Quantum free energy of scalar vibrations on the triangle-centred kagome lattice with two types of bond at T = 1/2

The infinite triangle-centred kagome lattice has sites A to E in each cell (r₁,r₂). With a bare letter meaning cell 0, the bonds of type 1 are the translates of A–B, A–C(−1,0), A–E(0,−1), B–C, B–C(−1,0), B–E, B–E(0,−1), C–E and C–E(1,−1); those of type 2 are the translates of B–D, C–D and D–E. Each site has one displacement u, with mass 1. Bonds have energy ½κ(u − u′)², with κ = 2 on type 1 and 1 on type 2. With ħ and Boltzmann's constant 1, bound W, the excess of the quantum over the classical free energy per mode.

Bounds are rounded outwards (lower ones down, upper ones up), and the gaps between them come from the printed numbers.

W is the mean of g = T ln(sinh y/y), y = √x, over the eigenvalues x = ω² of D, the matrix of force constants. As a sum of T ln(1 + x/ν²) over Matsubara frequencies ν, g(x) has derivatives of alternating sign. The absolute entries of D map the site weights (1, 2, 2, 1, 2) to (18, 41, 41, 9, 41), at most 41/2 times as much, so x ≤ 41/2.

Summing the squares in a row of Dᵏ gives the diagonal of D²ᵏ.
At A, D²: 6² + 3×2² = 48; D⁴: 48² + 3×26² + 6×4² + 3×2² = 4440; D⁶: 444² + 3×296² + 6×86² + 3×24² + 18×8² = 507240.
At B, C and E, D²: 11² + 5×2² + 1² = 142; D⁴: 142² + 2×39² + 2×36² + 26² + 10² + 10×4² + 2×2² = 26742.
At D, D²: 3² + 3×1² = 12; D⁴: 12² + 3×10² + 9×2² = 480; D⁶: 3×94² + 66² + 6×34² + 3×24² + 12×4² + 6×2² = 39744.

For k = 0, 1, …, the moments mₖ = ⟨xᵏ⟩ begin 1, 42/5, 486/5, 6282/5, 85146/5, 1184802/5, 16771506/5, 240291954/5. The means of (41/2 − x)xᵏ begin 121/10, 75, 3681/5, 8727, 560691/5, 1503387.

A Gauss, Radau or Lobatto rule replaces the spectrum by a few weighted nodes with the same moments up to order K, fixing none, one or both ends of x's range as nodes. The others are the roots of a polynomial that is orthogonal under the weight which vanishes at those ends. The rule integrates a Hermite interpolant of g, whose remainder has one sign, so rules with a node at 0 give lower bounds and the others upper bounds.
K = 1: Lobatto gives (121/205) g(0) + (84/205) g(41/2), so W ≥ 0.476.
   Gauss gives g(42/5), so W ≤ 0.569.
K = 2: Radau gives (37/135) g(0) + (98/135) g(81/7), so W ≥ 0.538.
   Radau gives 0.8461 g(750/121) + 0.15394 g(41/2) ≈ 0.3712 + 0.1789, so W ≤ 0.551.
K = 3: Lobatto gives 0.21753 g(0) + 0.71514 g(1227/125) + 0.067325 g(41/2) ≈ 0 + 0.4634 + 0.0782, so W ≥ 0.5416.
   Gauss, from the roots of 37x² − 611x + 1536, gives 0.48613 g(3.0934) + 0.5139 g(13.42) ≈ 0.1145 + 0.4294, so W ≤ 0.5439.
K = 4: Radau, from the roots of 384x² − 7265x + 26631, gives 0.1100 g(0) + 0.44710 g(4.9726) + 0.442882 g(13.9466) ≈ 0 + 0.16167 + 0.38158, so W ≥ 0.54325.
   Radau, from the roots of 54717x² − 839695x + 1875576, gives 0.441283 g(2.71341) + 0.5403494 g(12.63274) + 0.0183671 g(41/2) ≈ 0.092052 + 0.430157 + 0.021345, so W ≤ 0.54356.
K = 5: Lobatto, from the roots of 156298x² − 2757705x + 8882797, gives 0.08633 g(0) + 0.425927 g(4.23999) + 0.479792 g(13.4039) + 0.0079507 g(41/2) ≈ 0 + 0.1335897 + 0.4005190 + 0.0092396, so W ≥ 0.543348.
   Gauss, from the roots of 771x³ − 19245x² + 130394x − 193380, gives 0.3388801 g(2.05502) + 0.308745 g(8.43289) + 0.3523744 g(14.4732) ≈ 0.054509 + 0.176250 + 0.312657, so W ≤ 0.543416.

Gaps are relative to the last row's midpoint, W ≈ 0.543.
K | W ≥ | W ≤ | gap/W
6 | 0.5433974 | 0.5434073 | 0.0018%
7 | 0.5433991 | 0.5434010 | 0.00035%
8 | 0.54340017 | 0.54340057 | 7.4×10⁻⁵%
These rules and 20 exact moments took 0.08 s. The Wigner–Kirkwood series begins 7/10 − 27/100 + 349/1575 − 14191/63000 ≈ 0.4263. At K = 8, knowing only x ≤ 41 gives W ≤ 0.54340073, and having no ceiling W ≤ 0.54340098, which multiply the gap by 1.4 and 2.0.

Doubling the mass of every D changes the moments to 1, 81/10, 381/4, 49653/40, 1350513/80, …, and K = 8 then gives 0.52221678 ≤ W′ ≤ 0.52221724. The reduced isotopic partition-function ratio r per D has ln r = 5(W − W′)/T, so 0.2118293 ≤ ln r ≤ 0.2118379, where Bigeleisen and Mayer's first-order formula gives 0.250.